Bottom of the lowest band, from local energies, in a tetragonal lattice with space group P42₁2

A particle in the infinite continuum has H = −∇² + V, where

V = −2.5 C₁ − 2.5 C₂ + 2 C₃
C₁ = cos z
C₂ = cos x sin z − cos y sin z
C₃ = sin 2x sin y + sin x sin 2y

The coordinates are the phases bᵢ·r of the cell's reciprocal basis, so ∇² = ∂x² + ∂y² + 0.75∂z², with energies in units of ħ²b₁²/2m. Reciprocal vectors G = (h, j, l) have integer entries, and |G|² = h² + j² + 0.75l². Bound the least energy E₀, which is measured from V's mean.

Bounds are rounded outwards (lower ones down, upper ones up). Percentages come from the printed numbers.

Term by term V ≥ −(2.5×1 + 2.5×2 + 2×2) = −11.5, and subdividing the cell proves V ≥ v = −5.6. To improve on E₀ ≥ −5.6, write H = (∇ + ∇S)†·(∇ + ∇S) + ε, with S real and periodic. Here ε = V + ∇²S − |∇S|² is the local energy of exp(−S). The first term is nonnegative and annihilates exp(−S), so min ε ≤ E₀ ≤ max ε (Barta).

Build S from C₁, C₂ and C₃. Each symmetrized wave C below has −∇²C = tC, so its coefficient in ∇Cᵢ·∇Cⱼ is that in CᵢCⱼ times (tᵢ + tⱼ − t)/2.

wave | t | size at most
C₁ | 0.75 | 1
C₂ | 1.75 | 2
C₃ | 5 | 2
C₄ = cos x cos y | 2 | 1
C₅ = cos 2z | 3 | 1
C₆ = cos 2x + cos 2y | 4 | 2
C₇ = cos x sin 2z − cos y sin 2z | 4 | 2
C₈ = cos x cos y cos 2z | 5 | 1
C₉ = sin 2x sin y cos z + sin x sin 2y cos z | 5.75 | 2
C₁₀ = cos 2x cos 2z + cos 2y cos 2z | 7 | 2
C₁₁ = cos 3x cos y + cos x cos 3y | 10 | 2
C₁₂ = sin 3x sin y sin z − sin x sin 3y sin z | 10.75 | 2
C₁₃ = cos 4x + cos 4y | 16 | 2
C₁₄ = cos 3x cos 3y | 18 | 1
C₁₅ = cos 4x cos 2y + cos 2x cos 4y | 20 | 2

C₁² = 1/2 + (1/2) C₅, so |∇C₁|² = 3/8 − (3/8) C₅
C₁C₂ = (1/2) C₇, so ∇C₁·∇C₂ = −(3/8) C₇
C₁C₃ = C₉, so ∇C₁·∇C₃ = 0
C₂² = 1/2 − C₄ − (1/2) C₅ + (1/4) C₆ + C₈ − (1/4) C₁₀, so |∇C₂|² = 7/8 − (3/4) C₄ − (1/8) C₅ − (1/16) C₆ − (3/4) C₈ + (7/16) C₁₀
C₂C₃ = (1/2) C₁₂, so ∇C₂·∇C₃ = −C₁₂
C₃² = 1/2 + (1/2) C₄ − (1/4) C₆ − (1/2) C₁₁ − (1/4) C₁₃ + (1/2) C₁₄ + (1/4) C₁₅, so |∇C₃|² = 5/2 + 2 C₄ − (3/4) C₆ + (3/4) C₁₃ − 2 C₁₄ − (5/4) C₁₅

For S = s₁C₁ + s₂C₂ + s₃C₃, ε has mean −0.375 s₁² − 0.875 s₂² − 2.5 s₃², and its terms include C₁ times −2.5 − 0.75 s₁, C₂ times −2.5 − 1.75 s₂ and C₃ times 2 − 5 s₃.

The coefficients −10/3, −10/7 and 0.4 would make ∇²S cancel V. Tuned for a term-by-term estimate, S = −0.53 C₂ + 0.33 C₃ gives
ε = −0.5180375 − 2.5 C₁ − 1.5725 C₂ + 0.35 C₃ − 0.007125 C₄ + 0.0351125 C₅ + 0.09923125 C₆ + 0.210675 C₈ − 0.12289375 C₁₀ − 0.3498 C₁₂ − 0.081675 C₁₃ + 0.2178 C₁₄ + 0.136125 C₁₅.
The waves add up to at most 8.396 in size, so E₀ ≥ −8.92, which is no better than v.

Tuned for the true minimum, S = −0.93 C₁ − 0.68 C₂ + 0.27 C₃ gives
ε = −0.9111875 − 1.8025 C₁ − 1.31 C₂ + 0.65 C₃ + 0.201 C₄ + 0.3821375 C₅ + 0.083575 C₆ + 0.4743 C₇ + 0.3468 C₈ − 0.2023 C₁₀ − 0.3672 C₁₂ − 0.054675 C₁₃ + 0.1458 C₁₄ + 0.091125 C₁₅.
At (0, π, π/2), ε ≈ −3.27, and subdivision proves −3.29 ≤ ε ≤ 3.2 everywhere.

Since min ε is concave in S, it can be maximized numerically, and then proved by subdivision. The listed waves join S in order of their terms' sizes in the last ε above. The shortfall is measured from the upper end of −2.6723 ≤ E₀ ≤ −2.6722, which Ritz's method and a Schur complement give in 475 fully symmetric functions (the ground state is positive, so it has that symmetry).

waves in S | rounded coefficients of C₁, C₂, C₃ | E₀ ≥ | relative shortfall | time
C₁, C₂ and C₃ | −0.93, −0.68, 0.27 | −3.29 | 23% | 0.1 s
+ C₇, C₁₂ | −1.1, −0.74, 0.29 | −3.19 | 19% | 0.7 s
+ C₅, C₈, C₁₀ | −1.2, −0.87, 0.29 | −3.04 | 14% | 1.3 s
+ C₄, C₆, C₉, C₁₁, C₁₃, C₁₄, C₁₅ | −1.2, −0.87, 0.32 | −2.82 | 5.5% | 0.8 s
+ 15 more from the previous row's ε | −1.3, −0.95, 0.30 | −2.749 | 2.9% | 1.5 s

Second-order perturbation theory gives −2.5²×(1/2)/0.75 − 2.5²×(1/2)/1.75 − 2²×(1/2)/5 ≈ −6.352, which is provably too low, by about 138% of |E₀|.

Scale V by λ, and compare the first row's bound and relative shortfall with those of the Schur complement on the 11 functions of least t, which lowers λV among the rest to a floor proved afresh for each λ. Barta's bounds use the unrounded coefficients.

λ | E₀ at most | floor of λV | rounded coefficients in S | Barta | Schur
0.25 | −0.3214 | −1.4 | −0.46, −0.27, 0.087 | −0.494 (54%) | −0.3229 (0.47%)
1 | −2.6722 | −5.6 | −0.93, −0.68, 0.27 | −3.29 (23%) | −2.92 (9.3%)
4 | −15.7 | −22.4 | −1.8, −1.5, 0.59 | −17.2 (9.6%) | −22.4 (43%)
16 | −75.6 | −89.5 | −3.6, −3.3, 1.4 | −78.3 (3.6%) | −106.2 (40%)

Barta's bound is the higher only at λ = 4 and 16.